Antiferromagnetic spin-1 bosons on the edge-centred honeycomb lattice at filling 1

Each site of the infinite edge-centred honeycomb lattice (A sites at the corners of hexagons and B sites on their edges) holds any number of spin-1 bosons, with Cartesian components a, b, c, total number n and total spin S. An A site (2/5 of all) has 3 neighbours, and a B site has 2 neighbours.
H = −Σ_⟨ij⟩ K_ij + Σ u_i, with K_ij = a_i†a_j + b_i†b_j + c_i†c_j + h.c. and u = ¾n(n − 1) + (3/8)(S² − 2n).
Bound e, the lowest energy per site at mean density ⟨n⟩ = 1.

Bounds and percentage ranges are rounded outwards (lower ends down, upper ends up). Gaps and other percentages come from the printed numbers.

Anderson's bound writes H as a sum of overlapping cluster Hamiltonians h, each at least its lowest level. A chemical potential handles the density: replacing u by v = u + 1.2n shifts e by 1.2. Each h conserves N = Σ n, so small N can be diagonalized (levels at or near the minimum are rounded down, to certified floors). For the tail of large N, h is bounded by a sum of one-site floors, since ±K_ij ≤ n_i + n_j, and S² ≥ 0 gives u ≥ −(3/2)n + ¾n².
A bond, from A to B, has h = −K₁₂ + (1/3)v₁ + ½v₂. For N = 0…6 the lowest levels are 0, −0.505, −1.01, −0.981, −0.957, −0.352, 0.248. For whole n the floor is 0.25n² − 1.1n ≥ n − 4.4 on A and 0.375n² − 1.15n ≥ n − 3.075 on B, so h ≥ N − 7.475, which is at least −0.475 from N = 7 on. So e ≥ −1.2 + 1.2 × (−1.01) ≥ −2.412.

Trial states bound e from above. The best Gutzwiller product of one-site states that was found has probabilities P(0), P(1), … ≈ 0.244, 0.433, 0.251, 0.063, 0.008, 0.001, <0.001, … with a condensate amplitude of 1.04 on A, and 0.348, 0.444, 0.177, 0.029, 0.002, <0.001, … with a condensate amplitude of 0.92 on B. From its unrounded amplitudes, on-site energy 0.407 and hopping −2.2978 give e ≤ −1.890. Products of clusters of 2 and 1 sites, holding 1/3 of the bonds, give −1.907.

In the table, a cluster's bonds first have equal weights within a class, each with its share of its ends. Then each u, n and bond gets its own weight. The chemical potential is optimized for every entry. Sectors up to the listed N are certified one by one, on symmetric states, which hold the lowest level by Perron–Frobenius. Gaps from the reweighted bounds to −1.907 are relative to T = 2.29, the size of the hopping energy in the cluster product.
clusters | sites | N ≤ | states in the largest sector | e ≥ (equal) | e ≥ (reweighted) | gap | seconds
bonds | 2 | 11 | 4368 | −2.411 | −2.411 | 22% | 0.5
pairs of adjacent bonds | 3, 3 | 11 | 38232 | −2.184 | −2.165 | 11% | 10

Once averaged over the lattice's symmetries, a state has the same ⟨n⟩, ⟨u⟩ and ⟨K⟩ throughout each class, and reweighting exploits that. The optimum of the equally weighted pairs of adjacent bonds has these uncertified averages:
part | averages | its best share of the class's u or K
α: 1 A site of degree 2 | ⟨n⟩ = 0.98, ⟨u⟩ = 0.08 | 0.01
β: 2 B sites of degree 1 | ⟨n⟩ = 0.63, ⟨u⟩ = 0.04 | <0.01
2 bonds α–β | ⟨K⟩ = 1.56 | <0.01
γ: 1 B site of degree 2 | ⟨n⟩ = 1.07, ⟨u⟩ = 0.27 | 1.00
δ: 2 A sites of degree 1 | ⟨n⟩ = 1.46, ⟨u⟩ = 0.46 | 0.99
2 bonds γ–δ | ⟨K⟩ = 2.41 | 1.00
After reweighting, and leaving out any cluster whose bonds get almost no weight, ⟨u⟩ = 0.29 on A sites, ⟨u⟩ = 0.16 on B sites and ⟨K⟩ = 1.98 on bonds. Leaving the weights of n, of u or of the bonds unoptimized gives −2.172, −2.172 or −2.172. With all weights free, also making equivalent sites agree on every P(n) up to n = 4 adds nothing visible. Thus −2.165 ≤ e ≤ −1.907, and the Gutzwiller bound is too high by 0.74% to 13% of T.

With the hopping scaled by s, using reweighted bonds:
s | e ≥ | Gutzwiller e ≤
1/4 | −0.601 | −0.324
1/2 | −1.201 | −0.789
3/4 | −1.804 | −1.325
5/4 | −3.020 | −2.471
3/2 | −3.630 | −3.060
2 | −4.851 | −4.252
As e is concave in s, the true hopping energy at s = 1 is at least (−4.851 + 1.907)/1 = −2.944 and at most (−1.907 + 0.601)/0.75 < −1.741.